Lower bounds from smaller clusters, for charges (−1, −2, +1, −1, +2) of masses (10, 10, 3, 1.5, 1) in a plane

Five point charges move in a continuous plane, with H = Σ pᵢ²/2mᵢ + Σᵢ<ⱼ qᵢqⱼ/rᵢⱼ and ħ = 1. Particles 1 to 5 have charges −1, −2, +1, −1, +2 and masses 10, 10, 3, 1.5, 1. E is the bottom of the spectrum, at zero total momentum. Labels such as 13 name groups of particles. Bound E by splitting H.

Bounds are rounded outwards (lower ones down, upper ones up), with each ν in the sums over pairs rounded down. Gaps, and percentages of them, come from the printed numbers.

If H is split into pieces, E is at least the sum of their ground energies. An attraction −g/r with kinetic energy νk²/2, where the momentum k is conjugate to the separation, has the ground energy −2g²/ν. An isolated pair has ν = 1/mᵢ + 1/mⱼ:
attracting pairs | g | ν | energy alone
13 | 1 | 13/30 | −60/13
15 | 2 | 1.1 | −80/11
23 | 2 | 13/30 | −18.46
25 | 4 | 1.1 | −29.09
34 | 1 | 1 | −2
45 | 2 | 5/3 | −4.8

Drop the repulsions (12, 14, 24, 35) and divide each particle's kinetic energy equally among its attractions. Rounded down, the pairs get ν₁₃ = ν₂₃ = 0.1611; ν₁₅ = ν₂₅ = 0.3833; ν₃₄ = 4/9; ν₄₅ = 2/3, so E ≥ −2[1/0.1611 + 4/0.3833 + 4/0.1611 + 16/0.3833 + 1/(4/9) + 4/(2/3)] ≥ −182.94. Better, particle 1 gives 0.86 to 13 and 0.14 to 15; 2 gives 0.92 to 23 and 0.08 to 25; 3 gives 0.25 to 13 and 0.75 to 23; 4 gives 0.33 to 34 and 0.67 to 45; 5 gives 0.33 to 15 and 0.67 to 25. Then ν₁₃ = 0.1693; ν₁₅ = 0.344; ν₂₃ = 0.342; ν₂₅ = 0.678; ν₃₄ = 0.22; ν₄₅ = 0.4466, and E ≥ −2[1/0.1693 + 4/0.344 + 4/0.342 + 16/0.678 + 1/0.22 + 4/0.4466] ≥ −132.67.

At zero total momentum p₁ can be eliminated, and any combination Σcₙpₙ with cⱼ − cᵢ = 1 (and c₁ = 0) is conjugate to the separation of i and j. A semidefinite program picks
k₁₃ = 0.503p₂ + p₃ + 0.458p₄ + 0.387p₅, ν₁₃ = 0.207
k₁₅ = 0.38p₂ + 0.289p₃ + 0.369p₄ + p₅, ν₁₅ = 0.481
k₂₃ = −0.324p₂ + 0.676p₃ − 0.01p₄ − 0.167p₅, ν₂₃ = 0.356
k₂₅ = −0.217p₂ − 0.108p₃ + 0.028p₄ + 0.783p₅, ν₂₅ = 0.855
k₃₄ = −0.012p₂ − 0.18p₃ + 0.82p₄ + 0.036p₅, ν₃₄ = 0.36
k₄₅ = 0.014p₂ − 0.021p₃ − 0.742p₄ + 0.258p₅, ν₄₅ = 0.751
To three decimals, Σνk² is 0.2p₂² + 0.432p₃² + 0.765p₄² + 1.097p₅² + 0.199p₂·p₃ + 0.199p₂·p₄ + 0.199p₂·p₅ + 0.199p₃·p₄ + 0.2p₃·p₅ + 0.201p₄·p₅, and twice the kinetic energy is 0.2p₂² + 0.433p₃² + 0.767p₄² + 1.1p₅² + 0.2p₂·p₃ + 0.2p₂·p₄ + 0.2p₂·p₅ + 0.2p₃·p₄ + 0.2p₃·p₅ + 0.2p₄·p₅. Unrounded, the latter minus the former is positive semidefinite. So E ≥ −2[1/0.207 + 4/0.481 + 4/0.356 + 16/0.855 + 1/0.36 + 4/0.751] ≥ −102.41.

A triple can also keep part of a repulsion. Each takes a positive part of the kinetic form, which fixes its three ν (rounded here, with their shares of the isolated values; the rest of each is spent in triples that lack that pair). Its energy is at least inf (hφ)/φ for its Hamiltonian h and any φ > 0 (Barta). Here log φ is a polynomial of 255 terms in compactified distances, and Bernstein expansions verify the infimum. With optimized shares:
135: potential −0.02/r₁₃ − 0.02/r₁₅ + 0.02/r₃₅, with ν₁₃ = 0.005634 (1.3%), ν₁₅ = 0.006624 (0.60%), ν₃₅ = 0.001474 (0.11%). Its pair 13 alone would have −0.142, and the triple is above −0.161.
235: potential −1.5/r₂₃ − 1.72/r₂₅ + 1.98/r₃₅, with ν₂₃ = 0.2839 (66%), ν₂₅ = 0.3697 (34%), ν₃₅ = 0.3138 (24%). Its pair 25 alone would have −16.00, and the triple is above −16.264.
123: potential −0.6/r₁₃ − 0.38/r₂₃ + 0.56/r₁₂, with ν₁₃ = 0.17650 (41%), ν₂₃ = 0.09200 (21%), ν₁₂ = 0.02234 (11%). Its pair 13 alone would have −4.079, and the triple is above −4.201.
134: potential −0.38/r₁₃ − 0.7/r₃₄ + 0.72/r₁₄, with ν₁₃ = 0.1059 (24%), ν₃₄ = 0.3509 (35%), ν₁₄ = 0.1257 (16%). Its pair 34 alone would have −2.793, and the triple is above −2.843.
234: potential −0.12/r₂₃ − 0.3/r₃₄ + 0.28/r₂₄, with ν₂₃ = 0.02702 (6.2%), ν₃₄ = 0.15900 (16%), ν₂₄ = 0.06438 (8.4%). Its pair 34 alone would have −1.132, and the triple is above −1.155.
125: potential −1.82/r₁₅ − 1.4/r₂₅ + 1.44/r₁₂, with ν₁₅ = 0.6856 (62%), ν₂₅ = 0.4589 (42%), ν₁₂ = 0.0491 (25%). Its pair 15 alone would have −9.663, and the triple is above −12.667.
145: potential −0.16/r₁₅ − 0.24/r₄₅ + 0.28/r₁₄, with ν₁₅ = 0.05269 (4.8%), ν₄₅ = 0.11855 (7.1%), ν₁₄ = 0.02478 (3.2%). Its pair 45 alone would have −0.972, and the triple is above −0.988.
245: potential −0.88/r₂₅ − 1.76/r₄₅ + 1.72/r₂₄, with ν₂₅ = 0.2458 (22%), ν₄₅ = 0.9194 (55%), ν₂₄ = 0.2904 (38%). Its pair 45 alone would have −6.738, and the triple is above −6.854.
No attraction goes to 345. So E ≥ −0.161 − 16.264 − 4.201 − 2.843 − 1.155 − 12.667 − 0.988 − 6.854 ≥ −45.14.

From above, 300 correlated Gaussians give E ≤ −37.31, in ball arithmetic. Relative to that energy:
pieces | E ≥ | gap | seconds
pairs, equal shares | −182.94 | 390% | –
pairs, tuned shares | −132.67 | 256% | –
pairs, mixed momenta | −102.41 | 174% | 0.04
triples | −45.14 | 21% | 420
Thus −45.14 ≤ E ≤ −37.31, from the row for triples. Triples close 88% of the gap that pairs leave.

The rest is uncertified. The triples' own trial energies add up to −44.41, so up to about 9.3% of their gap comes from bounding them, and the rest from the splitting. With the repulsions dropped, the best triples would give about −96.7. In the Gaussian state the repulsion is 11.3 (12), 0.0500 (14), 0.100 (24) and 13.2 (35), or 38% of the pairs' gap of 65.10. Each triple's mean in that state exceeds its bound. The last column is the loss, relative to |E|, of the best splitting without that triple and its copies.
triple | mean | excess, over all copies | loss without it
135 | −0.068 | 0.093 | under 0.5%
235 | −13.848 | 2.416 | 25%
123 | −3.481 | 0.720 | 4.3%
134 | −1.615 | 1.228 | 1.6%
234 | −0.933 | 0.222 | under 0.5%
125 | −11.023 | 1.644 | 28%
145 | −0.537 | 0.451 | under 0.5%
245 | −5.807 | 1.047 | 13%

The relaxations' optimal ⟨1/r⟩, beside the Gaussian state's:
pairs | coupling | pairs' optimum | triples' optimum | Gaussians
12 | +2 | dropped | 5.0 | 5.66
13 | −1 | 19.3 | 10 | 7.72
14 | +1 | dropped | 1.6 | 0.0500
15 | −2 | 16.6 | 8.9 | 7.13
23 | −2 | 22.5 | 13 | 13.5
24 | +2 | dropped | 2.0 | 0.0500
25 | −4 | 18.7 | 11 | 12.5
34 | −1 | 11.1 | 4.2 | 0.0501
35 | +2 | dropped | 3.6 | 6.61
45 | −2 | 10.7 | 4.0 | 0.0502